Band minimum with Raman-type spin–orbit coupling, in an oblique lattice with plane group p1

A spin-½ particle in the infinite plane has H = p² + p₁σy + 0.2 σz + V, where p₁ and p₂ are the components of −i∇ along ∇x and across it (on the side of ∇y), and

V = 0.2 C₁ − 0.2 C₂ − 0.1 C₃
C₁ = cos x
C₂ = sin y
C₃ = cos(x + y)

The coordinates are the phases bᵢ·r of the cell's reciprocal basis, so ∇² = ∂x² + 0.5∂x∂y + 1.25∂y², with energies in units of ħ²b₁²/2m. Reciprocal vectors G = (h, j) have integer entries, and |G|² = h² + 0.5hj + 1.25j². Bound its least energy E₁ over all Bloch vectors. Γ is the point k = 0.

Bounds are rounded outwards (lower ones down, upper ones up), and squared distances are rounded up. Percentages come from the printed numbers.

Term by term V ≥ −(0.2×1 + 0.2×1 + 0.1×1) = −0.5, and subdividing the cell proves V ≥ v = −0.441. First bound E₀, the least energy of p² + V, whose eigenfunction is positive and so fully symmetric.

function | t = p² | mean square
f₁ = 1 | 0 | 1
f₂ = cos x | 1 | 1/2
f₃ = cos y | 1.25 | 1/2
f₄ = sin y | 1.25 | 1/2
f₅ = sin(x − y) | 1.75 | 1/2
f₆ = cos(x + y) | 2.75 | 1/2
f₇ = sin(x + y) | 2.75 | 1/2
f₈ = cos 2x | 4 | 1/2
f₉ = cos(2x + y) | 6.25 | 1/2

C₁f₁ = f₂
C₂f₁ = f₄
C₃f₁ = f₆
Vf₁ = 0.2 f₂ − 0.2 f₄ − 0.1 f₆
C₁f₂ = (1/2) f₁ + (1/2) f₈
C₂f₂ = −(1/2) f₅ + (1/2) f₇
C₃f₂ = (1/2) f₃ + (1/2) f₉
Vf₂ = 0.1 f₁ − 0.05 f₃ + 0.1 f₅ − 0.1 f₇ + 0.1 f₈ − 0.05 f₉

Orthogonal to f₁ and f₂, p² + V ≥ t + v ≥ 1 − 0.441 = 0.559. So E = −0.046 is a lower bound if the Schur complement of p² + V − E on f₁ and f₂ is nonnegative. Each other function lowers that by at most the product of its couplings over t + v − E, which leaves [[a, b], [b, c]], with
a = 0.046 − 0.02/0.855 − 0.005/2.355 ≥ 0.0204
c = 0.523 − 0.00125/0.855 − 0.005/1.355 − 0.005/2.355 − 0.005/3.605 − 0.00125/5.855 ≥ 0.5141
b = 0.1
As a > 0 and ac ≥ b², E₀ ≥ −0.046. From above, f₁ + u f₂ has energy (0.2 u + 0.5 u²)/(1 + 0.5 u²), and u = −0.2 gives E₀ ≤ −0.019. More functions give −0.0375 ≤ E₀ ≤ −0.0374.

Without V the least energy is min [p² − √(p² + 0.04)] = −0.29, so E₁ ≥ −0.731. Multiplying the minimizing spinor plane wave by that eigenfunction gives E₁ ≤ E₀ − 0.29 ≤ −0.327. Completing squares, H = (p₁ + 0.5σy)² + p₂² − 0.25 + 0.2σz + V. A gauge field, even a matrix one, can't bring the kinetic energy below that of the spinor's modulus, so this diamagnetic inequality gives E₁ ≥ E₀ − 0.25 − 0.2 ≥ −0.488. Or give a share s of p² to the spin terms and the rest to V, and add the two parts' least energies. These rows include the best of s = 0.1, 0.2, …, 0.9:

s | spin part ≥ | lattice part ≥ | E₁ ≥
0.6 | −0.441 | −0.089 | −0.530
0.8 | −0.345 | −0.153 | −0.498

The zone is a polygon with corners (23/38, −8/19), (15/38, 8/19), (15/38, −11/19), (−15/38, 11/19), (−15/38, −8/19) and (−23/38, 8/19). Keep 82 spinor waves, and use H ≥ p² − |p| − 0.641 on the rest, with |p| ≥ |G| − max |k|, in a Schur complement at energy 0.5, to get a lower matrix. Cut the domain into cells, and let μ be the lower matrix's least eigenvalue at k, which is at most the lowest band there. For any point c, μ − |k − c|² is concave in k, so its least value at the corners bounds the whole cell. With rounded entries, eight triangles give E₁ ≥ −0.433:

corners | μ there | c | squared distance to c | least difference
(0, 0), (−15/38, −8/19), (−23/38, 8/19) | −0.274, −0.177, −0.177 | (−0.36, 0) | 0.130, 0.231, 0.231 | −0.408
(0, 0), (−15/38, 11/19), (−23/38, 8/19) | −0.274, −0.177, −0.177 | (−0.21, 0.21) | 0.078, 0.171, 0.171 | −0.352
(2/19, 3/38), (−15/38, 11/19), (0, 0) | −0.284, −0.177, −0.274 | (−0.11, 0.25) | 0.065, 0.170, 0.077 | −0.351
(2/19, 3/38), (15/38, 8/19), (−15/38, 11/19) | −0.284, −0.177, −0.177 | (0, 0.33) | 0.077, 0.185, 0.185 | −0.362
(23/38, −8/19), (−15/38, −8/19), (0, 0) | −0.177, −0.177, −0.274 | (0.09, −0.36) | 0.255, 0.255, 0.154 | −0.432
(23/38, −8/19), (2/19, 3/38), (0, 0) | −0.177, −0.284, −0.274 | (0.26, −0.13) | 0.175, 0.063, 0.072 | −0.352
(23/38, −8/19), (15/38, −11/19), (−15/38, −8/19) | −0.177, −0.177, −0.177 | (0.11, −0.42) | 0.246, 0.091, 0.256 | −0.433
(23/38, −8/19), (15/38, 8/19), (2/19, 3/38) | −0.177, −0.177, −0.284 | (0.44, 0) | 0.215, 0.215, 0.107 | −0.392

Ritz's value at (1/2, 0) gives E₁ ≤ −0.360118. The slack is the distance to the best upper bound, as a share of E₀ − E₁ ≈ 0.323. Now bisect the worst cell repeatedly, each half keeping its parent's bound if that is better. Here the corner values and distances aren't rounded.

method | E₁ ≥ | slack | time
diamagnetic | −0.488 | 40% | –
sharing, s = 0.8 | −0.498 | 43% | –
four triangles | −0.637 | 86% | 24 ms
eight triangles | −0.431 | 22% | 60 ms
30 triangles | −0.3614 | 0.40% | 0.3 s
120 triangles | −0.360120 | 0.00062% | 1.2 s

So −0.360120 ≤ E₁ ≤ −0.360118. At Γ the band is at least −0.274, so the minimum isn't there. The spin terms gain between 1.11 and 1.12 times what they do without V. At other couplings:

spin–orbit terms times | E₀ − E₁ | without V | a near-best k
0.5 | [0.204, 0.205] | 0.200 | (0, 0)
1 | [0.322, 0.323] | 0.290 | (0.50, 0)
1.5 | [0.583, 0.584] | 0.580 | (−0.27, 0)